Temple's bound or Lehmann's? Two empty orbitals and four lone pairs of the molecule N=S with its N–S bond stretched to 3.00 Å

The molecule HNS (SMILES N=S), with its N–S bond stretched from 1.54 to 3.00 Å. It lies in the xy plane. We keep 8 electrons in 6 localized RHF/6-31G orbitals, and freeze the other 16. Filled in the mean field: 1 = s(S), 2 = p(N), 3 = pz(S), 4 = p(S). Empty: 5 = p′(S), 6 = pz(N).
H = Σ h_pq E_pq + ½ Σ (pq|rs) (E_pq E_rs − δ_qr E_ps), where E_pq = a†_p↑ a_q↑ + a†_p↓ a_q↓. It is defined by these rounded integrals, in millihartree, with h_pq = h_qp and (pq|rs) = (qp|rs) = (rs|pq). Any others are small, and are set to zero.
h11 = −3442, h22 = −2197, h33 = −2857, h44 = −2859, h55 = −2887, h66 = −2169, h12 = 18, h14 = 4, h15 = −70, h25 = 105, h36 = 27, h45 = 3
(11|11) = 526, (11|22) = 183, (11|33) = 474, (11|44) = 475, (11|55) = 474, (11|66) = 173, (22|22) = 653, (22|33) = 178, (22|44) = 177, (22|55) = 210, (22|66) = 619, (33|33) = 469, (33|44) = 417, (33|55) = 416, (33|66) = 170, (44|44) = 470, (44|55) = 417, (44|66) = 169, (55|55) = 468, (55|66) = 199, (66|66) = 728
(13|13) = 103, (14|14) = 103, (15|15) = 103, (25|25) = 17, (26|26) = 34, (34|34) = 26, (35|35) = 26, (45|45) = 26
(11|25) = −36, (11|36) = −13, (22|15) = 34, (22|25) = 69, (22|36) = 14, (33|25) = −30, (33|36) = −13, (44|25) = −30, (44|36) = −11, (55|15) = 4, (55|25) = −32, (55|36) = −9, (66|15) = 31, (66|25) = 67, (66|36) = 18
(12|15) = −12, (13|16) = −5, (26|56) = 5

The aim is a narrow proved window on the lowest singlet level of one symmetry. The exact low levels and their states were computed first, by diagonalization. No proof relies on them, but they were used to pose the problem, and help to choose the symmetry, where to start, which bounds to try or keep and when to stop. A ket such as |2ud2ud⟩ is the normalized, spin-adapted configuration with those occupations n1, n2, …, where u and d are single electrons that raise and lower the running spin by ½ (Condon–Shortley phases, creators in orbital order). Numbers are shown rounded, so 0.00 need not be exactly zero, and bounds are rounded outwards. Any number whose inputs aren't all shown comes from unrounded values, and a list of the lowest or largest may stop within a tie.

Setting up
Every term of H conserves the parity of n3 + n6. E₁ ≤ E₂ ≤ … are the levels of H on the 57 singlet configurations of 8 electrons with n3 + n6 even.
Measure energies from ⟨2ud2ud|H|2ud2ud⟩ = −13558.5. The mean field of |2ud2ud⟩, F_pq = h_pq + Σ_r n_r [(pq|rr) − ½(pr|rq)], has F11 = −868, F22 = −169, F33 = −218.5, F44 = −388, F55 = −196.5, F66 = −150, F12 = 18, F25 = 38 and F36 = −8.5, with the rest at most 4 in size.
The lowest diagonal energies:
  |2ud2ud⟩ at 0
  ⟨2udu2d|H|2udu2d⟩ = F55 − F44 + ½(55|55) − (44|55) + ½(45|45) = −196.5 + 388 + ½·468 − 417 + ½·26 = 21.5 (p(S) → p′(S))
  ⟨2uu2dd|H|2uu2dd⟩ = (25|25) + (26|26) + (35|35) = 17 + 34 + 26 = 77
  ⟨2uud2d|H|2uud2d⟩ = F55 − F44 + ½(55|55) − (44|55) + (26|26) + (34|34) + ½(45|45) = −196.5 + 388 + ½·468 − 417 + 34 + 26 + ½·26 = 81.5
  |222ud0⟩ at 108.5

A trial state for E₁
Let ψ be the normalized lowest state in a trial space of selected configurations, with the mean μ (an upper bound), the residual r = (H − μ)ψ and the variance σ² = |r|². Select |2ud2ud⟩. Then μ = 0.0 and σ² = 6930. Adding a configuration f, with residual r and Δ = H_ff − μ, should lower μ by the second-order gain √(Δ²/4 + r²) − Δ/2 ≈ r²/Δ. Each addition cancels its share of σ², but brings new residuals.
Candidates to add:
  |22u20d⟩ (p′(S) → p(N)): r = −68, Δ = 386.5, gain 12, share 67%
  |2u22d0⟩: r = 17, Δ = 385.5, gain 0.75, share 4%
  |2uu2dd⟩: r = −37, Δ = 77, gain 15, share 20%
  |20u22d⟩: r = 14.1, Δ = 331.5, gain 0.60, share 3%
Add |22u20d⟩ and |2uu2dd⟩, the best two of these for μ. Then μ = −41.99 and σ² = 2430. If the first level is E and the second is at least β > μ, then ⟨(H − E)(H − β)⟩ ≥ 0 gives Temple's bound E ≥ μ − σ²/(β − μ), whose last term is the loss.

How many states to follow
The eigenvalues θ₁ ≤ θ₂ ≤ … of H in a trial space of selected configurations (Ritz values) bound the levels from above. Their unit vectors φ_k, with the largest coefficient positive, have residuals r_k = (H − θ_k)φ_k outside that space. Select |2ud2ud⟩, |2udu2d⟩, |222200⟩, |22u20d⟩, |2uu2dd⟩, |2uud2d⟩, |22uudd⟩ and |22udud⟩. Their matrix's lower triangle:
  |2ud2ud⟩: 0
  |2udu2d⟩: −3, 21.5
  |222200⟩: 0, 0, 118.5
  |22u20d⟩: −68, 0, −1.4, 386.5
  |2uu2dd⟩: −37.2, 0, 0, −105.3, 77
  |2uud2d⟩: 0, −51.96, 0, 0, −3, 81.5
  |22uudd⟩: 0, 77.1, 0, 3.7, 0, 44.5, 407.5
  |22udud⟩: 0, 39.5, 0, −2.1, 0, −68.4, 0, 407.5
The lowest Ritz values are −42.6, −26.2, 78.9 and 92.4, and |r₁|² = 2390. As no β can pass θ₂, Temple's bound for φ₁ must lose at least 2390/16 = 140. Lehmann's bound is Temple's for m states at once. If level m + 1 is at least β > θ_m, then levels 1 to m are at least the eigenvalues, in order, of the matrix L_kl = θ_k δ_kl − r_k·r_l/√((β − θ_k)(β − θ_l)).
Up to E₅, the exact levels have a gap of over 25 only above E₂. So follow two states.

A lower bound on E₃
The bootstrap with a penalty was tried first, without success. Gershgorin's theorem, with positive weights w, comes from a square (w_g c_f ± w_f c_g)² in the amplitudes of each two coupled configurations. Outside a chosen model space, it puts H above the diagonal matrix G_f = H_ff − R_f/w_f, with R_f = Σ |H_fg| w_g over the others outside. If the model space has m configurations, then by min-max level m + 1 is at least the lowest row G_f.
Take |2ud2ud⟩ and |2udu2d⟩ as the model space. Equal weights give:
  |2uu2dd⟩: 77 − (105.3 to |22u20d⟩ + 29.4 to |2u22d0⟩ + 18 to |u2u2dd⟩ + 46 to 7 others) = −122
  |2uud2d⟩: 81.5 − (68 to |22udud⟩ + 44.5 to |22uudd⟩ + 27 to |2u2d20⟩ + 44 to 6 others) = −102
  |202022⟩: 199.5 − (116 to |2u20d2⟩ + 103 to |002222⟩ + 34 to |222020⟩ + 104.4 to 6 others) = −158
  |200222⟩: 200.5 − (116 to |2u02d2⟩ + 103 to |002222⟩ + 34 to |220220⟩ + 117.1 to 5 others) = −170
The other 51 rows are at least −109. So E₃ ≥ −170. No weights can lift every row above a configuration's second-order energy, the lowest root of t = H_ff − Σ H_fg²/(H_gg − t), since each neighbour g needs w_g ≥ |H_fg| w_f/(H_gg − t). The lowest root, for |2uu2dd⟩, is t = 77 − 105²/(386.5 − t) − 29²/(385.5 − t) − 12²/(331.5 − t) − … = 41. The true limit for weights is 25 (computed), the lowest level outside the model space if every coupling is made negative. To reach a target t, start at w = 1 and keep raising each weight to the first whole number above R_f/(H_ff − t).
Take the target t = 15, which bisection finds to be the highest multiple of 5 that weights of up to 20 reach. 11 rows fall short, the worst needing 199/62 = 3.2 for |2uu2dd⟩, 183/66.5 = 2.8 for |2uud2d⟩ and 223/103.5 = 2.2 for |222200⟩. The weights settle at 15 for |222200⟩; 13 for |202202⟩; 12 for |2uu2dd⟩, |222020⟩, |220220⟩, |202022⟩ and |200222⟩; 2 to 5 for 14 more; 1 elsewhere. For example:
  |222200⟩: 118.5 − (34·13 to |202202⟩ + 103·4 to |022220⟩ + 689 to 7 others)/15 = 16
  |202202⟩: 145.5 − (34·15 to |222200⟩ + 103·4 to |002222⟩ + 733 to 7 others)/13 = 18
So E₃ ≥ 15.

Trial states for E₁
Select |2ud2ud⟩, |2udu2d⟩, |222200⟩, |22u20d⟩, |2uu2dd⟩, |2uud2d⟩, |22uudd⟩ and |22udud⟩, and follow two states. Then θ = (−42.6, −26.2) and |r|² = (2390, 1550). Here φ₁ = 0.82|2ud2ud⟩ + 0.48|2uu2dd⟩ + 0.25|22u20d⟩ + 0.16|2udu2d⟩ + …; φ₂ = 0.83|2udu2d⟩ + 0.48|2uud2d⟩ − 0.20|22uudd⟩ − 0.16|2ud2ud⟩ + …. With β = 15, L11 = −42.57 − 2390/57.6 = −84, L22 = −26.2 − 1550/41.2 = −64 and L12 = 161/√(57.6·41.2) = 3.3. Its eigenvalues give E₁ ≥ −85 and E₂ ≥ −64. From here, aim for a window of at most 1 on E₁.
Large residuals:
  |220202⟩: H_ff = 1511.5, r₁ = 0.25·42 = 10.5, r₂ = −2.0
  |2u22d0⟩: H_ff = 385.5, r₁ = 0.48·29 + 0.82·17 − 0.0022·8.5 = 28, r₂ = −5.3
  |2u2d20⟩: H_ff = 350.5, r₁ = 5.0, r₂ = 0.83·16 + 0.48·27 = 26
  |2u02d2⟩: H_ff = 522.5, r₁ = −0.48·8.6 − 0.82·4.95 = −8.2, r₂ = 1.6
  |20u22d⟩: H_ff = 331.5, r₁ = 0.82·14 + 0.48·12.2 + 0.25·17 = 22, r₂ = −4.1
  |u2u2dd⟩: H_ff = 920, r₁ = −0.25·36 − 0.48·18 − 0.038·4 = −18, r₂ = 2.5
  |u2d2ud⟩: H_ff = 997, r₁ = −0.82·18 − 0.25·21 − 0.0013·4 = −20, r₂ = 3.8
  |02u22d⟩: H_ff = 1447.5, r₁ = 0.25·103 − 0.48·15 − 0.82·8.5 = 12, r₂ = −2.2
This step's goal is to bring the window on E₁ below 0.92. Steps of up to six configurations were tried, but the best of each size falls short of that, so settle for a smaller one. Add all but |220202⟩, |2u02d2⟩ and |02u22d⟩, the best five of these for the window on E₁. Then θ = (−46.4, −28.1) and |r|² = (594, 815). With β = 15, L11 = −46.37 − 594.4/61.4 = −56.1, L22 = −28.1 − 815/43.1 = −47.0 and L12 = −34.0/√(61.4·43.1) = −0.66. Its eigenvalues give E₁ ≥ −56.2 and E₂ ≥ −47.0. Choosing by |r₁| gives θ = (−46.4, −26.3), |r|² = (489, 1490), E₁ ≥ −63.6.
Large residuals:
  |22u02d⟩: H_ff = 480.5, r₁ = 6.4, r₂ = −1.8
  |220202⟩: H_ff = 1511.5, r₁ = 11, r₂ = −1.8
  |2u02d2⟩: H_ff = 522.5, r₁ = −8.2, r₂ = 1.4
  |202220⟩: H_ff = 1319.5, r₁ = 14, r₂ = −2.4
  |u2du2d⟩: H_ff = 1044, r₁ = −3.6, r₂ = −21
  |02u22d⟩: H_ff = 1447.5, r₁ = 11, r₂ = −1.9
  |0u22d2⟩: H_ff = 1496.5, r₁ = −5.9, r₂ = 1.0
This step's goal is to bring the window on E₁ below 0.92. Steps of up to six configurations were tried, but the best of each size falls short of that, so settle for a smaller one. Add |220202⟩, |2u02d2⟩, |202220⟩ and |02u22d⟩, the best four of these for the window on E₁. Then θ = (−46.86, −28.08) and |r|² = (98.8, 802). With β = 15, L11 = −46.857 − 98.814/61.857 = −48.4545, L22 = −28.08 − 802/43.1 = −46.69 and L12 = −115.8/√(61.857·43.1) = −2.243. Its eigenvalues give E₁ ≥ −49.99 and E₂ ≥ −45.2.
The largest |r| are 21 on |u2du2d⟩, 12 on |u2ud2d⟩ and 11 on |2u0d22⟩. Totals above each cut:
  above 10: three configurations, gain 0.021, 0.74, share 20%, 85%
  above 5: six configurations, gain 0.084, 0.80, share 56%, 97%
  above 3: nine configurations, gain 0.14, 0.83, share 83%, 99%
  above 2: 12 configurations, gain 0.15, 0.84, share 94%, 99.5%
Here the gains are second-order estimates, and the shares are parts of |r|², for each state in turn. This step's goal is to bring the window on E₁ below 0.92. Of the cuts on |r| that were tried (20, 10, 5 and 3), take the highest that meets the goal. Add all above 5, which takes the trial space from 17 to 23 configurations. Then θ = (−46.94, −28.89) and |r|² = (44.3, 24.1). With β = 15, L11 = −46.943 − 44.3/61.94 = −47.658, L22 = −28.8897 − 24.1/43.9 = −29.44 and L12 = 6.42/√(61.94·43.9) = 0.12. Its eigenvalues give E₁ ≥ −47.66 and E₂ ≥ −29.44.

Result
Here φ₁ = 0.81|2ud2ud⟩ + 0.49|2uu2dd⟩ + 0.25|22u20d⟩ + 0.14|2udu2d⟩ + …; φ₂ = 0.83|2udu2d⟩ + 0.49|2uud2d⟩ − 0.20|22uudd⟩ − 0.14|2ud2ud⟩ + ….
So E₁ lies in [−47.66, −46.94], a window of 0.72. Also E₂ lies in [−29.44, −28.88]. Diagonalization gives E₁ = −47.03, E₂ = −28.94 and E₃ = 74 (computed). Even with the exact E₂ as β, Temple's bound for φ₁ would lose 44.3/18 = 2.5.